Three-index conditions on a few orbitals: BeOH, (7e, 8o)

The model geometry is linear, with these bond lengths in Å: Be–O 1.40; O–H 0.95. H is the Coulomb Hamiltonian of 7 electrons in the 8 natural orbitals of a ²A₁ CASSCF/cc-pVDZ solution, with 3 inner orbitals (3 a₁) kept full. This finite model is defined by its integrals in double precision, and its lower bounds say nothing about the continuum.

Orbitals (C2v labels; main atomic weights; outer means beyond the valence shells):
1 (b₁), 2 (b₂): O 2pπ
3 (a₁): σ(O–H); O 2p 64%, H 1s 28%
4 (a₁): σ on Be; Be 2s 76%, Be 2p 21%
5 (b₁), 6 (b₂): partly outer O pπ
7 (a₁): σ*(O–H); H 1s 61%, O 2p 21%
8 (a₁): outer σ

The determinant Φ with occupations |22210000⟩ and unpaired spins up lies at −90.1003 hartree. E is H's lowest doublet eigenvalue, in millihartree (mEh) from there, and −E will be called the correlation energy. On which orbitals must T1 and T2′ be imposed to mend the DQG lower bound?

Energy bounds are rounded outwards (lower ones down, upper ones up). The gaps and percentages that follow come from the printed numbers.

⟨H⟩ is linear in the one- and two-electron density matrices (the moments), so its minimum under conditions that every state obeys is a lower bound, here certified in interval arithmetic. The minimizing moments are called the optimum. With annihilators a, occupations n = a†a and their total N, ⟨B†B⟩ ≥ 0 for any linear combination B of monomials aa (D), a†a† (Q) or a†a (G). For aaa (T1) or a†aa (T2), the three-electron terms cancel in ⟨B†B + BB†⟩ ≥ 0. T2′ is ⟨B†B + CC†⟩ ≥ 0, where C is of type a†aa and B adds single annihilators to it. With S_z = S = 1/2, the sum rules are ⟨X(N↑ − 4)⟩ = ⟨X(N↓ − 3)⟩ = ⟨XS₊⟩ = 0 for X = 1 or a†a.

Full CI (616 ²A₁ functions) gives a state Ψ with the leading weights |22210000⟩ 0.966, |11211100⟩ 0.0073, |22010020⟩ 0.0058, |02212000⟩ 0.0045, |20210200⟩ 0.0045, |12111010⟩ 0.0043 and occupations 1.977, 1.977, 1.975, 1.000, 0.022, 0.022, 0.022, 0.004. Ψ proves E ≤ −96.411 and is numerically exact, so a lower bound's gap to that is its own slack. DQG gives E ≥ −101.05 in 1.1 s, a gap of 4.639 mEh, or 4.8% of the correlation energy.

Restricted to k orbitals, T1 and T2′ are matrices with one row for each operator, or C(2k,3) + 2k C(2k,2) + 2k rows. The DQG optimum, with (uncertified) occupations 1.974, 1.974, 1.975, 0.999, 0.024, 0.024, 0.024, 0.005, violates them by over 10⁻⁵ on 14 of the 28 pairs, 48 of the 56 triples and 70 of the 70 quadruples of orbitals. An eigenvalue is the least value of a condition's mean square over B with coefficients of norm 1. Each line below adds the conditions on one of the most violated sets to DQG, or on all sets of a size at once, as separate matrices.
orbitals | rows | lowest eigenvalue | E ≥ | DQG gap closed
{7,8} | 32 | −0.0014 | −100.87 | 3.9%
{4,8} | 32 | −0.00046 | −101.03 | 0.4%
{5,7,8} | 116 | −0.0015 | −100.85 | 4.3%
{6,7,8} | 116 | −0.0015 | −100.85 | 4.3%
{1,7,8} | 116 | −0.0015 | −100.86 | 4.1%
{3,4,7,8} | 288 | −0.0020 | −99.68 | 30%
{1,3,5,7} | 288 | −0.0019 | −100.67 | 8.2%
{2,3,6,7} | 288 | −0.0019 | −100.67 | 8.2%
{1,3,7,8} | 288 | −0.0017 | −100.09 | 21%
all pairs | 896 | – | −100.74 | 6.7%
all triples | 6496 | – | −99.96 | 23%

Now grow the best of those quadruples, 3 [σ(O–H)], 4 [σ on Be], 7 [σ*(O–H)] and 8 [outer σ], by adding each time the orbital that exposes the lowest eigenvalue. The DQG optimum violates T1 on the set. For B = a₈↑a₇↑a₃↑ (braces are anticommutators), {B†, B} = n₃↑n₇↑n₈↑ + (1−n₃↑)(1−n₇↑)(1−n₈↑) = 1 − n₃↑ − n₇↑ − n₈↑ + n₃↑n₇↑ + n₃↑n₈↑ + n₇↑n₈↑ has the mean 0.0004 in Ψ, but −0.0005 in that optimum.
The DQG optimum violates T2′ on the set. For B = a†₈↓a₈↑a₃↑, {B†, B} = n₃↑n₈↑(1−n₈↓) + (1−n₃↑)(1−n₈↑)n₈↓ = n₈↓ + n₃↑n₈↑ − n₃↑n₈↓ − n₈↑n₈↓ has the mean 0.0002 in Ψ, but −0.0004 in that optimum. With 288 rows on {3,4,7,8} (1.4 s), E ≥ −99.68: 30% of the DQG gap is closed.

Adding orbital 1, 2, 5 or 6 would expose an eigenvalue of −0.00087, −0.00087, −0.00062 or −0.00062, so 1 [O 2pπ] is next. The previous optimum violates T1 on the enlarged set. Take B₁ = a₇↑a₃↓a₁↓, B₂ = a₈↑a₃↓a₁↓ and B₃ = a₇↓a₃↓a₁↑.
rounded mean of | Ψ | optimum
{B₁†, B₁} = n₁↓n₃↓n₇↑ + (1−n₁↓)(1−n₃↓)(1−n₇↑) = 1 − n₁↓ − n₃↓ − n₇↑ + n₁↓n₃↓ + n₁↓n₇↑ + n₃↓n₇↑ | 0.00360 | 0.00337
{B₂†, B₂} = n₁↓n₃↓n₈↑ + (1−n₁↓)(1−n₃↓)(1−n₈↑) | 0.00145 | 0.00162
{B₃†, B₃} = n₁↑n₃↓n₇↓ + (1−n₁↑)(1−n₃↓)(1−n₇↓) | 0.00074 | 0.00057
{B₁†, B₂} = [n₁↓n₃↓ − (1−n₁↓)(1−n₃↓)]a†₇↑a₈↑ = −(1 − n₁↓ − n₃↓)a†₇↑a₈↑ | 0.00080 | 0.00185
{B₁†, B₃} = [n₃↓ + (1−n₃↓)]a†₁↓a†₇↑a₇↓a₁↑ = a†₁↓a†₇↑a₇↓a₁↑ | 0.00063 | 0.00108
{B₂†, B₃} = [n₃↓ + (1−n₃↓)]a†₁↓a†₈↑a₇↓a₁↑ = a†₁↓a†₈↑a₇↓a₁↑ | 0.00008 | −0.00016
For B = B₁ − B₂ − B₃, the last column gives ⟨B†B + BB†⟩ = 0.00337 + 0.00162 + 0.00057 − 2×0.00185 − 2×0.00108 − 2×0.00016 = −0.00062, against 0.00309 in Ψ.
The previous optimum violates T2′ on the enlarged set. For B = a†₁↑a₄↓a₄↑, {B†, B} = (1−n₁↑)n₄↑n₄↓ + n₁↑(1−n₄↑)(1−n₄↓) = n₁↑ − n₁↑n₄↑ − n₁↑n₄↓ + n₄↑n₄↓ has the mean 0.0001 in Ψ, but −0.0004 in that optimum. With 580 rows on {1,3,4,7,8} (2.1 s), E ≥ −99.60: 31% of the DQG gap is closed.

Adding orbital 2, 5 or 6 would expose an eigenvalue of −0.00097, −0.0020 or −0.00097, so 5 [partly outer O pπ] is next. The previous optimum violates T1 on the enlarged set. Take B₁ = a₇↓a₁↓a₁↑ and B₂ = a₅↓a₃↑a₁↓.
rounded mean of | Ψ | optimum
{B₁†, B₁} = n₁↑n₁↓n₇↓ + (1−n₁↑)(1−n₁↓)(1−n₇↓) = 1 − n₁↑ − n₁↓ − n₇↓ + n₁↑n₁↓ + n₁↑n₇↓ + n₁↓n₇↓ | 0.01314 | 0.01372
{B₂†, B₂} = n₁↓n₃↑n₅↓ + (1−n₁↓)(1−n₃↑)(1−n₅↓) | 0.00054 | 0.00021
{B₁†, B₂} = −[n₁↓ + (1−n₁↓)]a†₁↑a†₇↓a₅↓a₃↑ = −a†₁↑a†₇↓a₅↓a₃↑ | 0.00201 | 0.00269
In the last column the cross term's size exceeds the Cauchy–Schwarz limit √(0.01372×0.00021) = 0.00170. For B = B₁ − 4B₂, ⟨B†B + BB†⟩ = 0.01372 + 16×0.00021 − 8×0.00269 = −0.00444, against 0.00570 in Ψ.
The previous optimum violates T2′ on the enlarged set. Take B₁ = a†₇↓a₅↓a₅↑, B₂ = a†₃↓a₅↑a₁↓ and B₃ = a†₃↑a₅↑a₁↑.
rounded mean of | Ψ | optimum
{B₁†, B₁} = n₅↑n₅↓(1−n₇↓) + (1−n₅↑)(1−n₅↓)n₇↓ = n₇↓ + n₅↑n₅↓ − n₅↑n₇↓ − n₅↓n₇↓ | 0.01316 | 0.01363
{B₂†, B₂} = n₁↓(1−n₃↓)n₅↑ + (1−n₁↓)n₃↓(1−n₅↑) | 0.00703 | 0.00675
{B₃†, B₃} = n₁↑(1−n₃↑)n₅↑ + (1−n₁↑)n₃↑(1−n₅↑) | 0.00085 | 0.00055
{B₁†, B₂} = −[n₅↑ + (1−n₅↑)]a†₃↓a†₅↓a₇↓a₁↓ = −a†₃↓a†₅↓a₇↓a₁↓ | 0.00807 | 0.00870
{B₁†, B₃} = −[n₅↑ + (1−n₅↑)]a†₃↑a†₅↓a₇↓a₁↑ = −a†₃↑a†₅↓a₇↓a₁↑ | 0.00201 | 0.00269
{B₂†, B₃} = −[n₅↑ + (1−n₅↑)]a†₁↓a†₃↑a₃↓a₁↑ = −a†₁↓a†₃↑a₃↓a₁↑ | 0.00092 | 0.00072
For B = B₁ − B₂ − 2B₃, the last column gives ⟨B†B + BB†⟩ = 0.01363 + 0.00675 + 4×0.00055 − 2×0.00870 − 4×0.00269 + 4×0.00072 = −0.00270, against 0.00309 in Ψ. With 1,024 rows on {1,3,4,5,7,8} (4.5 s), E ≥ −98.83: 48% of the DQG gap is closed.

Adding orbital 2 or 6 would expose an eigenvalue of −0.00073 or −0.00085, so 6 [partly outer O pπ] is next. With 1,652 rows on {1,3,4,5,6,7,8} (6.2 s), E ≥ −98.62: 52% of the DQG gap is closed.

Orbital 2 [O 2pπ] comes last. With 2,496 rows on {1,2,3,4,5,6,7,8} (14 s), E ≥ −96.635: 95% of the DQG gap is closed, and 0.224 mEh (0.23% of the correlation energy) is left.

So 6 of the 8 orbitals, with 41% of the rows, bring 50% of what all 8 gain.